Hydrogen in a hard sphere with a rhombic field

In atomic units and without spin, H = ½p² − 1/r + 0.5(x² − y²) in the continuum ball r < 2, with ψ = 0 at its wall. Enclose E, the lowest level with L_z ≡ 1 mod 2, even parity in y and even parity in z. Levels are counted within that sector.

Bounds are rounded outwards (lower ones and floors down, upper ones up). Gaps come from the printed numbers.

Split off U = 0.5(x² − y²), which is at least −2 in the ball. The rest separates, and local energies bound its first levels:
level | orbital (m) | at least | with U = −2
1 | 2p (1) | 1.576 | −0.424
2 | 4f (1) | 5.342 | 3.342
3 | 4f (3) | 5.342 | 3.342
4 | 3p (1) | 6.269 | 4.269
5 | 6h (1) | 10.245 | 8.245

Try f = r(2 − r)Y(1, 1), where Y(ℓ, m) are normalized spherical harmonics with Condon–Shortley signs, taken real and going as cos mφ.
  (x² − y²)Y(1, 1) = r²[(2/5)Y(1, 1) + (√210/35)Y(3, 3) − (√14/35)Y(3, 1)], and ⟨r²⟩ = 5/3.
With ⟨½p²⟩ = 21/8 and ⟨1/r⟩ = 7/8, E ≤ 2.625 − 0.875 + 1/3 ≤ 2.084, and the variance is 2.701. Temple's bound E ≥ ⟨H⟩ − variance/(ρ − ⟨H⟩) needs a floor ρ under level 2 but above ⟨H⟩, and 3.342 is one.

To raise it, replace U by sU − 2(1 − s), so that every level rises with s. A floor ρ for one level then stays valid at larger s. There, each negative root of (H − ρ)v = μ(H − ρ)²v in a basis gives a floor ρ + 1/μ for one of the levels below (Lehmann). With 168 polynomials, and each s chosen beforehand from their Ritz values:
s | floor used | new floors, from level 1 | seconds, given the matrices
1 | 8.245 for level 5 | 1.822, 5.210, 5.636, 6.595 | 0.01
With ρ = 5.210 as the floor for level 2, the single function f gives E ≥ 2.0833 − 2.701/3.127 ≥ 1.21. Four orthogonal functions, each normalized, do better:
function | row of H | row of H² | coefficient
r(2 − r)Y(1, 1) | 2.08333, 1.12317, 0.38139, 0 | 7.0409, 17.3310, 3.6042, 1.7949 | 100
r(2 − r)(r − 5/4)Y(1, 1) | 1.12317, 7.36636, 0.29542, 0.28383 | 17.3310, 90.4257, 5.7524, 9.1266 | −19
r³(2 − r)Y(3, 3) | 0.38139, 0.29542, 6.18750, 2.99239 | 3.6042, 5.7524, 62.9522, 127.8814 | −9
r³(2 − r)(r − 3/2)Y(3, 3) | 0, 0.28383, 2.99239, 15.97917 | 1.7949, 9.1266, 127.8814, 513.6747 | 2
That mixture has ⟨H⟩ ≈ 19074.84866/10446 ≈ 1.82604, ⟨H²⟩ ≈ 35249.0735/10446 ≈ 3.3744 and variance 0.0400, so 1.814 ≤ E ≤ 1.827.

Lehmann's lower bound is Temple's for the best mixture. Here it and Ritz's upper bound use polynomials in r, x, y and z that vanish at the wall, and Δ ≈ 3.39 is the distance to level 2.
degree | functions | Lehmann from 3.342 | Lehmann from 5.210 | Ritz | gap/Δ | seconds, given the matrices
2 | 1 | −0.1 | 1.21 | 2.09 | 0.26 | 0.004
3 | 2 | 1.758 | 1.812 | 1.855 | 0.013 | 0.004
4 | 5 | 1.772 | 1.813 | 1.831 | 0.0053 | 0.004
5 | 8 | 1.8209 | 1.82218 | 1.82264 | 1.4e-4 | 0.003
6 | 14 | 1.8214 | 1.82229 | 1.82247 | 5.3e-5 | 0.004
8 | 30 | 1.8223923 | 1.82239754 | 1.82239846 | 2.7e-7 | 0.004

The best function has ⟨x² − y²⟩ ≈ 0.423 (f has 0.667), and its largest weights are 0.9915 on Y(1, 1), 0.0081 on Y(3, 3), 3.2e-4 on Y(3, 1), 2.5e-5 on Y(5, 5) and 3.2e-7 on Y(5, 1) (uncertified).

Scaling the applied field:
factor | steps in s | level 2's floor before | after | lower | upper
0.1 | 0 | 5.142 | 5.142 | 1.60378 | 1.60379
0.3 | 1 | 4.742 | 5.312 | 1.65724 | 1.65725
0.7 | 1 | 3.942 | 5.259 | 1.75581 | 1.75582
1 | 1 | 3.342 | 5.210 | 1.82239 | 1.82240
1.3 | 1 | 2.742 | 5.155 | 1.88256 | 1.88257